One electron in C₂Li₂¹⁷⁺, with neighbouring nuclei 0.8 bohr apart

Nuclei of charges 6, 3, 6 and 3 are fixed in order round a square of side 0.8 bohr. In atomic units and in the continuum, an electron has h = −∇²/2 − Σ Zₖ/rₖ. Bound its lowest level E.

Final and intermediate bounds are rounded outwards (lower ones down, upper ones up), with their coefficients rounded in the safe direction and distances between nuclei down. Gaps come from the printed bounds.

1. The united atom. With kinetic shares 1/3, 1/6, 1/3, 1/6, h is an average of atoms of charge 18, so E ≥ −18²/2 = −162.

2. One function on each nucleus. With K = (κ² − ∇²)/2, each 1/rₖ is K/κ on e^(−κrₖ) and at most K/(2κ) on its K-orthogonal complement (Coulomb Sturmians). In K's inner product their normalized overlap is S = (1 + κd)e^(−κd) at distance d. So h's nth level is at least −κ²/2 if Σ Zₖ + λₙ ≤ 2κ, where λₙ is the nth largest eigenvalue of SₖₗZₗ.
At κ = 12.1, S is at most 0.0007 (d = 0.8) and 0.0001 (d = 0.8√2), and λ₁ is at most the largest row sum with the weights 1, 0.01, 1, 0.01:
nuclei 1 and 3: 6 + 0.06·0.0007 + 6·0.0001 ≤ 6.001
nuclei 2 and 4: 3 + (12·0.0007 + 0.03·0.0001)/0.01 ≤ 3.841
As 18 + 6.001 ≤ 2·12.1, E ≥ −12.1²/2 ≥ −73.21.

3. A ball around each nucleus. For any vector field F, −∇² ≥ div F − F². Take F outward, of size Z(1 − x²) with x = r/a, in disjoint balls of radius a, and zero outside. In a ball that leaves the potential −W, with W ≤ Z²(1 − x²)²/2 + 2Zx/a + Σ Zₖ/(dₖ − ax), summed over the other nuclei at distances dₖ. That sum is convex, so it lies below its chord. The resulting quartic is convex for x ≥ 0.6, and below that x² − x⁴/2 ≥ 0.82x². Outside the balls the attraction is harmonic, so it peaks on a surface, where it's below W. Hence E ≥ −max W.
Nuclei 1 and 3, a = 0.44: the chord runs from 6/0.8 + 6/1.131 ≤ 12.81 to 6/0.36 + 6/0.691 ≤ 25.35, so
W ≤ 30.81 + 39.82x − 36x² + 18x⁴ ≤ max(30.81 + 0.6·39.82 − 0.36·29.52, 52.63) = 52.63.
Nuclei 2 and 4, a = 0.36: the chord runs from 12/0.8 + 3/1.131 ≤ 17.66 to 12/0.44 + 3/0.771 ≤ 31.17, so
W ≤ 22.16 + 30.18x − 9x² + 9x⁴/2 ≤ max(22.16 + 0.6·30.18 − 0.36·7.38, 47.84) = 47.84.
So E ≥ −52.63.

4. A trial state. Put e^(−s) at nucleus 1, with s = 6r. Its kinetic energy is (1/2)·6², and its potential is 6·v(s), with v = 1/s − (1/s + 1)e^(−2s).
Charge 6 at the centre: v = 1.
Charge 6 at distance 0.8: s = 4.8 and v ≥ 0.20825.
Charge 6 at distance 0.8√2: s ≤ 6.7883 and v ≥ 0.14731.
So E ≤ (1/2)·6² − 6·(6 + 6·0.20825 + 6·0.14731) ≤ −30.80.

Result: −52.63 ≤ E ≤ −30.80. Relative to the trial state's total binding, 30.80, the gaps are 426% (united atom), 138% (Sturmians) and 70.9% (balls). The nuclei repel by 72/0.8 + 45/(0.8√2) ≥ 129.77, so the total is at least 77.14, above the −18 of separated nuclei.

Second case. Nuclei of charges 6, 3, 6 and 3 are fixed in order round a square of side 2 bohr.

1. The united atom. As in the last case.

2. A ball around each nucleus.
Nuclei 1 and 3, a = 1.1: the chord runs from 6/2 + 6/2.828 ≤ 5.122 to 6/0.9 + 6/1.728 ≤ 10.14, so
W ≤ 23.122 + 15.93x − 36x² + 18x⁴ ≤ max(23.122 + 15.93²/(4·29.52), 21.052) ≤ 25.28.
Nuclei 2 and 4, a = 0.9: the chord runs from 12/2 + 3/2.828 ≤ 7.061 to 12/1.1 + 3/1.928 ≤ 12.47, so
W ≤ 11.561 + 12.08x − 9x² + 9x⁴/2 ≤ max(11.561 + 0.6·12.08 − 0.36·7.38, 19.141) ≤ 19.15.
So E ≥ −25.28.

3. A trial state. Put e^(−s) at nucleus 1, with s = 6r. Its kinetic energy is (1/2)·6², and its potential is 6·v(s), with v = 1/s − (1/s + 1)e^(−2s).
Charge 6 at the centre: v = 1.
Charge 6 at distance 2: s = 12 and v ≥ 0.083333.
Charge 6 at distance 2√2: s ≤ 16.971 and v ≥ 0.058924.
So E ≤ (1/2)·6² − 6·(6 + 6·0.083333 + 6·0.058924) ≤ −23.12.

Result: −25.28 ≤ E ≤ −23.12. Relative to the trial state's total binding, 23.12, the gaps are 601% (united atom) and 9.3% (balls). The nuclei repel by 72/2 + 45/(2√2) ≥ 51.90, so the total is at least 26.62, above the −18 of separated nuclei.

Third case. Nuclei of charges 6, 3, 6 and 3 are fixed in order round a square of side 3 bohr.

1. The united atom. As in the last case.

2. A ball around each nucleus.
Nuclei 1 and 3, a = 1.65: the chord runs from 6/3 + 6/4.242 ≤ 3.415 to 6/1.35 + 6/2.592 ≤ 6.760, so
W ≤ 21.415 + 10.62x − 36x² + 18x⁴ ≤ max(21.415 + 10.62²/(4·29.52), 14.035) ≤ 22.38.
Nuclei 2 and 4, a = 1.35: the chord runs from 12/3 + 3/4.242 ≤ 4.708 to 12/1.65 + 3/2.892 ≤ 8.311, so
W ≤ 9.208 + 8.048x − 9x² + 9x⁴/2 ≤ max(9.208 + 8.048²/(4·7.38), 12.756) ≤ 12.76.
So E ≥ −22.38.

3. A trial state. Put e^(−s) at nucleus 1, with s = 6r. Its kinetic energy is (1/2)·6², and its potential is 6·v(s), with v = 1/s − (1/s + 1)e^(−2s).
Charge 6 at the centre: v = 1.
Charge 6 at distance 3: s = 18 and v ≥ 0.055555.
Charge 6 at distance 3√2: s ≤ 25.456 and v ≥ 0.039283.
So E ≤ (1/2)·6² − 6·(6 + 6·0.055555 + 6·0.039283) ≤ −21.41.

Result: −22.38 ≤ E ≤ −21.41. Relative to the trial state's total binding, 21.41, the gaps are 657% (united atom) and 4.5% (balls). The nuclei repel by 72/3 + 45/(3√2) ≥ 34.60, so the total is at least 12.22, above the −18 of separated nuclei.